Local energies for the Ising model in a tilted field on a tetrahedron

The bonds ⟨ij⟩ are 1–2, 1–3, 1–4, 2–3, 2–4, 3–4. With Pauli matrices, H = Σ J ZᵢZⱼ − Σ h Xᵢ − Σ b Zᵢ. Enclose the lowest eigenvalue E₀ for
  (a) J = −1; h = 3; b = 1
  (b) J = 2; h = 4; b = 3
  (c) J = 1; h = 1; b = 1

Bounds are rounded outwards (lower ones down, upper ones up). Percentages come from the rounded numbers as printed.

(a) No off-diagonal element is positive, so by Perron–Frobenius some ground state is nonnegative and has every symmetry. Up to the site permutations (1 2 3 4) and (1 2), the amplitudes (with their weights) are ψ₁ on ↑↑↑↑ (1), ψ₂ on ↓↑↑↑ (4), ψ₃ on ↓↓↑↑ (6), ψ₄ on ↓↓↓↑ (4), ψ₅ on ↓↓↓↓ (1). The weight w counts the configurations that share an amplitude. H is symmetric for the squared norm Σ wψ², and ⟨H⟩ = Σ wψ(Hψ)/Σ wψ². On the amplitudes, H acts as
  (Hψ)₁ = −10ψ₁ − 12ψ₂
  (Hψ)₂ = −3ψ₁ − 2ψ₂ − 9ψ₃
  (Hψ)₃ = −6ψ₂ + 2ψ₃ − 6ψ₄
  (Hψ)₄ = −9ψ₃ + 2ψ₄ − 3ψ₅
  (Hψ)₅ = −12ψ₄ − 2ψ₅
The row sums are −22, −14, −10, −10, −14, so E₀ ≥ −22 (Gershgorin).

For any positive ψ, the lowest level is a weighted average of the entry-by-entry ratios Hψ/ψ, as the overlap of ψ with that nonnegative ground state shows. So the least ratio is a lower bound (Barta), while ⟨H⟩ is an upper bound. ψ = (4, 2, 1, 1, 1) gives Hψ = (−64, −25, −16, −10, −14), with ratios −16, −12.5, −16, −10, −14. The least gives E₀ ≥ −16, and ⟨H⟩ = (−256 − 200 − 96 − 40 − 14)/(16 + 16 + 6 + 4 + 1) = −606/43 ≤ −14.0930.

ψ = (16, 6, 3, 2, 2) gives Hψ = (−232, −87, −42, −29, −28), with ratios −14.5, −14.5, −14, −14.5, −14. The least gives E₀ ≥ −29/2 = −14.5, and ⟨H⟩ = (−3712 − 2088 − 756 − 232 − 56)/(256 + 144 + 54 + 16 + 4) = −3422/237 ≤ −14.4388.

Hence −14.5 ≤ E₀ ≤ −14.4388, a gap of 1.4% of the trial energy's depth below the best unsymmetrized configuration (at −10). Numerically (uncertified) E₀ ≈ −14.4413, so the lower bound has 96% of the slack.

(b) Now
  (Hψ)₁ = −16ψ₂
  (Hψ)₂ = −4ψ₁ − 6ψ₂ − 12ψ₃
  (Hψ)₃ = −8ψ₂ − 4ψ₃ − 8ψ₄
  (Hψ)₄ = −12ψ₃ + 6ψ₄ − 4ψ₅
  (Hψ)₅ = −16ψ₄ + 24ψ₅
The row sums are −16, −22, −20, −10, 8, so E₀ ≥ −22.

ψ = (5, 6, 5, 3, 2) gives Hψ = (−96, −116, −92, −50, 0), with ratios of about −19.2, −19.33, −18.4, −16.67, 0. The least gives E₀ ≥ −58/3 ≥ −19.3334, and ⟨H⟩ = (−480 − 2784 − 2760 − 600)/(25 + 144 + 150 + 36 + 4) = −6624/359 ≤ −18.4512.

ψ = (15, 17, 13, 7, 3) gives Hψ = (−272, −318, −244, −126, −40), with ratios of about −18.13, −18.71, −18.77, −18, −13.33. The least gives E₀ ≥ −244/13 ≥ −18.7693, and ⟨H⟩ = (−4080 − 21624 − 19032 − 3528 − 120)/(225 + 1156 + 1014 + 196 + 9) = −6048/325 ≤ −18.6092.

ψ = (73, 85, 65, 34, 13) gives Hψ = (−1360, −1582, −1212, −628, −232), with ratios of about −18.63, −18.61, −18.65, −18.47, −17.85. The least gives E₀ ≥ −1212/65 ≥ −18.6462, and ⟨H⟩ = (−99280 − 537880 − 472680 − 85408 − 3016)/(5329 + 28900 + 25350 + 4624 + 169) ≤ −18.6146.

Hence −18.6462 ≤ E₀ ≤ −18.6146, a gap of 0.25% of the trial energy's depth below the best unsymmetrized configuration (at −6). Numerically E₀ ≈ −18.6148, so the lower bound has over 99% of the slack.

(c) Now
  (Hψ)₁ = 2ψ₁ − 4ψ₂
  (Hψ)₂ = −ψ₁ − 2ψ₂ − 3ψ₃
  (Hψ)₃ = −2ψ₂ − 2ψ₃ − 2ψ₄
  (Hψ)₄ = −3ψ₃ + 2ψ₄ − ψ₅
  (Hψ)₅ = −4ψ₄ + 10ψ₅
The row sums are −2, −6, −6, −2, 6, so E₀ ≥ −6.

ψ = (3, 5, 4, 2, 1) gives Hψ = (−14, −25, −22, −9, 2), with ratios of about −4.67, −5, −5.5, −4.5, 2. The least gives E₀ ≥ −11/2 = −5.5, and ⟨H⟩ = (−42 − 500 − 528 − 72 + 2)/(9 + 100 + 96 + 16 + 1) = −190/37 ≤ −5.1351.

ψ = (10, 18, 16, 7, 2) gives Hψ = (−52, −94, −82, −36, −8), with ratios of about −5.2, −5.22, −5.125, −5.14, −4. The least gives E₀ ≥ −47/9 ≥ −5.2223, and ⟨H⟩ = (−520 − 6768 − 7872 − 1008 − 16)/(100 + 1296 + 1536 + 196 + 4) = −4046/783 ≤ −5.1673.

ψ = (48, 86, 75, 33, 9) gives Hψ = (−248, −445, −388, −168, −42), with ratios of about −5.17, −5.17, −5.17, −5.09, −4.67. The least gives E₀ ≥ −445/86 ≥ −5.1745, and ⟨H⟩ = (−11904 − 153080 − 174600 − 22176 − 378)/(2304 + 29584 + 33750 + 4356 + 81) ≤ −5.1678.

Hence −5.1745 ≤ E₀ ≤ −5.1678, a gap of 0.21% of the trial energy's depth below the best unsymmetrized configuration (at −2). Numerically E₀ ≈ −5.16796, so the lower bound has 98% of the slack.